Five neutrons in the 0i13/2 shell with a Gaussian force: bounds on the lowest I = 23/2 level

Five neutrons occupy one j = 13/2 orbit, a finite basis of 14 states, as in the simplest model of ¹⁸⁷Pb on a ¹⁸²Pb core. In MeV,
H = −2 n₀ − 0.61 n₂ − 0.32 n₄ − 0.22 n₆ − 0.16 n₈ − 0.12 n₁₀ − 0.09 n₁₂,
where n_J counts the pairs of angular momentum J = 0, 2, …, 12. The pair energies come, scaled and rounded, from an attraction ∝ exp(−r²/μ²) that acts only in even partial waves, with μ = 0.5 in units of the oscillator length. Bound E, the lowest of the six levels with total spin I = 23/2.

Bounds are rounded outwards (lower ones down, upper ones up), and the certificate's collected terms down. Gaps and percentages come from the printed numbers.

⟨H⟩ depends only on the mean n_J ≥ 0, so minimizing it under any conditions that every state obeys bounds E from below. There are 5·4/2 = 10 pairs, so E ≥ 10·(−2) = −20. Written as a sum over pairs, I² fixes X = 6 n₂ + 20 n₄ + 42 n₆ + 72 n₈ + 110 n₁₀ + 156 n₁₂ at I(I + 1) + 5·3·j(j + 1) = 575/4 + 2925/4 = 875. These sum rules give −9.29, at n₀ ≈ 4.39 and n₁₂ ≈ 5.61.

The square of the rank-k multipole operator (k = 2, …, 13) can't be negative. Recoupled into pairs, it is G_k = 5 + 2 Σ R_k(J) n_J ≥ 0, with R_k(J) = −14{13/2 13/2 J; 13/2 13/2 k} (a 6j symbol). With v particles unpaired (the seniority), the quasi-spin Casimir gives n₀ = (5 − v)(11 − v)/28. The levels divide into 1 with v = 3 and 5 with v = 5, so n₀ ≤ 4/7.

Of these 13 inequalities the minimum violates seven. Each step imposes the violated one that raises the bound most. Only the closest runners-up are named, and bounds come from the unrounded minima.
1. Imposing n₀ ≤ 4/7 gives E ≥ −4.06, at n₀ = 4/7, n₂ ≈ 3.97 and n₁₂ ≈ 5.46. In its place, G₃ (which was −7.8) would give −5.73, G₁₃ (which was −3.8) would give −5.90 and G₇ (which was −5.0) would give −6.68.
2. G₃ = 5 − (48620 n₀ + 31603 n₂ + 2105 n₄ − 19994 n₆ − 16654 n₈ + 10725 n₁₀ + 17303 n₁₂)/24310 is −5.19 there. Imposing G₃ ≥ 0 gives E ≥ −3.40, at n₀ = 4/7, n₂ ≈ 2.29, n₈ ≈ 3.01 and n₁₂ ≈ 4.13. In its place, G₁₃ (which was −1.3) would give −3.68 and G₅ (which was −2.2) would give −3.85.
3. G₅ = 5 − (184756 n₀ + 39083 n₂ − 81415 n₄ − 2886 n₆ + 64614 n₈ − 60159 n₁₀ + 73931 n₁₂)/92378 is −2.52 there. Imposing G₅ ≥ 0 gives E ≥ −3.32, at n₀ = 4/7, n₂ ≈ 1.897, n₆ ≈ 2.476, n₁₀ ≈ 0.6294 and n₁₂ ≈ 4.425.
Now all 13 hold. For a certificate, subtract the conditions with rounded multipliers, collect terms, and give all 10 pairs the lowest coefficient:
H ≥ H − 1.2 (4/7 − n₀) − 0.118 G₃ − 0.057 G₅ − 0.00315 (X − 875)
≥ 1.1955 − 0.4500 n₀ − 0.4514 n₂ − 0.4231 n₄ − 0.4512 n₆ − 0.4278 n₈ − 0.4516 n₁₀ − 0.4518 n₁₂
≥ 1.1955 − 10·0.4518 ≥ −3.33. The unrounded certificate, which isn't printed, proves the stronger −3.32.
Leaving out one group at a time, the linear program falls to −4.65 without seniority and to −4.06 without the odd-rank G_k, and can spare the even-rank G_k.

Trial states in this sector bound E from above. One of greatest G₂, with n_J ≈ 0.21, 0.66, 1.55, 1.61, 0.98, 1.66, 3.33, gives E ≤ −2.32. The best I = 23/2 vector in 35 determinants (10 ms), with n_J ≈ 0.57, 0.34, 0.69, 1.65, 2.09, 1.90, 2.75, gives E ≤ −2.74. (The state of seniority 3 does as well, to two decimals.) The best vector's excess of 0.59 MeV over −3.33 comes from the certificate's terms (multiplier times value in the unrounded state), led by 0.118·3.34 for G₃ (67%), 0.057·1.94 for G₅ (19%), 0.024·2.09 for n₈ (9%) and 0.0287·0.691 for n₄ (3%). The other 2% is rounding and smaller terms.

For O of the form a†a†a† (T1) or a†a†a (T2), the three-body terms of O†O + OO† ≥ 0 cancel, which leaves 34 matrix conditions on the n_J, of size ≤ 7. Step 3 violates twelve, above all T2 at rank 7/2. That one implies −100 n₀ − 18 n₂ + 131 n₄ + 41 n₆ − 18 n₈ + 128 n₁₀ − 64 n₁₂ ≥ 0, where step 3 has −192, and this cut alone gives −3.24. With all 34, a minimum (uncertified) has n_J ≈ 0.57, 1.33, 0.69, 1.10, 1.14, 1.76, 3.41.
conditions | E ≥ | gap | time
sum rules | −9.29 | 343% | <1 ms
linear program | −3.32 | 30% | 2 ms
+ T1 | −3.32 | 30% | 30 ms
+ T2 | −3.12 | 20% | 60 ms
Gaps to the upper bound are shares of the 1.91 MeV spread of the pair energies. So −3.12 ≤ E ≤ −2.74 MeV, with the lower bound from the T2 row, whose own certificate isn't printed.

Nearby spins have these numbers of levels, two lower bounds and upper bound.
I | levels | linear program | + T1, T2 | E ≤
15/2 | 8 | −3.58 | −3.37 | −3.14
17/2 | 8 | −3.52 | −3.32 | −3.15
19/2 | 7 | −3.46 | −3.26 | −2.87
21/2 | 8 | −3.40 | −3.20 | −2.85
23/2 | 6 | −3.32 | −3.12 | −2.74
25/2 | 6 | −3.25 | −3.05 | −2.73
27/2 | 5 | −3.16 | −2.96 | −2.65
29/2 | 5 | −3.07 | −2.87 | −2.65
A further trial vector, of unrestricted spin, puts the ground state at or below −4.40. Run on all 22 possible spins, listed or not, the linear program proves that it has I = 13/2, the least bound among the rest being −3.76 at I = 3/2.